Ground-space overlaps and the gap of a qutrit chain with a matrix-product ground state

On an infinite chain with the states |0⟩, |1⟩, |2⟩, Ω has amplitudes ⋯A(s₁)A(s₂)⋯, where
A(0) = [[2,−1], [1,−1]]
A(1) = [[3,−1], [2,1]]
A(2) = [[1,−1], [−2,1]]
In H = Σhᵢ, each h projects 2 adjacent sites on the kernel of their density matrix in Ω. Bound the bulk gap Δ.

All bounds are rounded outwards (lower ones down, upper ones up). Percentages come from the printed bounds.

The entries of A(s₁)A(s₂) give the 2-site states that occur in Ω:
(1,1): 3|00⟩ + 4|01⟩ + 4|02⟩ + 5|10⟩ + 7|11⟩ + 5|12⟩ + |20⟩ + |21⟩ + 3|22⟩
(1,2): −|00⟩ − 3|01⟩ − 3|02⟩ − 2|10⟩ − 4|11⟩ − 4|12⟩ − 2|21⟩ − 2|22⟩
(2,1): |00⟩ + |01⟩ + 3|02⟩ + 5|10⟩ + 8|11⟩ − 3|20⟩ − 4|21⟩ − 4|22⟩
(2,2): −2|01⟩ − 2|02⟩ − 3|10⟩ − |11⟩ − |12⟩ + |20⟩ + 3|21⟩ + 3|22⟩
They span 4 of 9 dimensions. Products of length 2 span all 2×2 matrices and 3 sites have exactly 4 zero-energy states. So on any longer stretch those differ only by their end indices, and Ω is the infinite chain's only one.

Lower bounds. Let εₘ be the least nonzero level of m consecutive terms with open ends. Terms more than 1 apart commute, so their products are ≥ 0, and ‖h‖ ≤ 1. Squaring the block and adding its translates, as Knabe did, then gives Δ ≥ (mεₘ − 1)/(m − 1), which no length below makes positive. A semidefinite program also finds a γ for which H² − γH splits into positive m-term pieces and positive distant products, so Δ ≥ γ.
m | largest matrix | εₘ ≥ | unknowns in the program | γ | seconds
2 | 27 | 0.1874 | 15 | fails (≈ −0.33) | 0.01
3 | 81 | 0.1148 | 276 | 0.0314 | 0.1
4 | 243 | 0.1009 | 3003 | 0.0783 | 9
5 | 729 | 0.0967 | – | not run | 0.5

The transfer map E(X) = ΣA(s)XA(s)ᵀ is [[14,−6,−6,3], [6,2,−1,−1], [6,−1,2,−1], [9,−1,−1,3]] on X₁₁,X₁₂,X₂₁,X₂₂. From (x − 3)(x − 11)(x² − 7x + 25) = 0 its top eigenvalue is λ = 11, with left eigenvector L = [[26,−17], [−17,14]] and right R = [[2,1], [1,2]]. The next in modulus is 5.00e^(±0.25πi), so the correlation length is 1.27.

Inner products of n-site ground states are entries of Eⁿ:
E²: [[151,−93,−93,63], [81,−30,−39,14], [81,−39,−30,14], [141,−58,−58,38]]
E³: [[1565,−1062,−1062,828], [846,−521,−548,354], [846,−548,−521,354], [1620,−942,−942,653]]
E⁴: [[16618,−11280,−11280,9303], [8616,−5924,−6005,4669], [8616,−6005,−5924,4669], [17253,−11315,−11315,8703]]
They fix δ = ‖G_XY G_YZ − G_XYZ‖, where G projects on the zero-energy states of adjacent stretches X, Y, Z. Following Fannes, Nachtergaele and Werner, cover the chain by blocks XY of m terms, s = |X| = |Z| sites apart. Each is at least εₘ(1 − G), and those projectors add up to an operator with gap at least 1 − 2δ. Averaging over the s placements gives Δ ≥ (s/m)εₘ(1 − 2δ):
2+1+2 sites: δ ≤ 0.741, no bound
2+2+2 sites: δ ≤ 0.407, Δ ≥ (2/3)·0.1148·0.186 ≥ 0.0142
3+2+3 sites: δ ≤ 0.38, Δ ≥ (3/4)·0.1009·0.24 ≥ 0.0181
3+3+3 sites: δ ≤ 0.181, Δ ≥ (3/5)·0.0967·0.638 ≥ 0.0370
Nachtergaele's martingale method instead sorts an excitation by the leftmost site Z at which it leaves the ground space. If YZ has n sites and m terms, X is infinite and δ√n < 1, then Δ ≥ εₘ(1 − δ√n)²/m:
∞+2+1 sites: δ ≤ 0.465, δ√3 ≤ 0.806, Δ ≥ 0.1874·0.194²/2 ≥ 0.00352
∞+3+1 sites: δ ≤ 0.2, δ√4 ≤ 0.4, Δ ≥ 0.1148·0.6²/3 ≥ 0.0137
∞+4+1 sites: δ ≤ 0.0778, δ√5 ≤ 0.174, Δ ≥ 0.1009·0.826²/4 ≥ 0.0172
∞+5+1 sites: δ ≤ 0.0397, δ√6 ≤ 0.098, Δ ≥ 0.0967·0.902²/5 ≥ 0.0157

One site has density matrix [[41,39,52], [39,93,78], [52,78,119]]/253. A single mode Σₓe^(ikx)(Oₓ − ⟨O⟩)Ω is orthogonal to Ω, so Δ is at most its energy f/S, where f and S are the Fourier sums over all x of ⟨O₀†HOₓ⟩ and of the connected Cₓ = ⟨O₀†Oₓ⟩. Cₓ and S come from unrounded values:
O | ⟨O⟩ | C₀, C₁, C₂ | f | k | S | Δ ≤
|0⟩⟨0| | 41/253 | 0.136, 0.0136, 0.00500 | 0.1503 + 0.01427 cos k | 0 | 0.1707 | 0.965
|0⟩⟨1| | 39/253 | 0.344, 0.0213, −0.00634 | 0.380 + 0.0412 cos k | π/3 | 0.391 | 1.03
|0⟩⟨2| | 52/253 | 0.428, −0.0119, 0.00233 | 0.4160 − 0.07123 cos k | 0 | 0.4062 | 0.849
|1⟩⟨0| | 39/253 | 0.138, 0.0213, −0.00634 | 0.1116 − 0.009550 cos k | π/3 | 0.1854 | 0.577
|1⟩⟨1| | 93/253 | 0.232, 0.00250, 0.0130 | 0.28165 − 0.10909 cos k | 0 | 0.28108 | 0.614
|1⟩⟨2| | 78/253 | 0.375, 277/5819, −0.000939 | 0.339 − 0.0633 cos k | 0 | 0.450 | 0.613
|2⟩⟨0| | 52/253 | 0.120, −0.0119, 0.00233 | 0.1195 − 0.04964 cos k | 0 | 0.09793 | 0.714
|2⟩⟨1| | 78/253 | 0.273, 277/5819, −0.000939 | 0.3003 + 0.05346 cos k | π/3 | 0.3387 | 0.966
|2⟩⟨2| | 119/253 | 0.249, 0.0256, 0.0201 | 0.2600 − 0.01554 cos k | 0 | 0.3524 | 0.694
Optimizing a plane wave of one tensor that replaces the A's on 1, 2, 3, 4, 5 sites (8, 24, 72, 216, 648 parameters, 2 s) gives Δ ≤ 0.116, 0.0986, 0.0961, 0.0955, 0.0954 at k = 3π/16, 3π/16, 3π/16, π/6, π/6.

So 0.0783 ≤ Δ ≤ 0.0954, a width of 18% of the upper bound. Overlapping blocks reach 39% of the upper bound, and the martingale method 18%.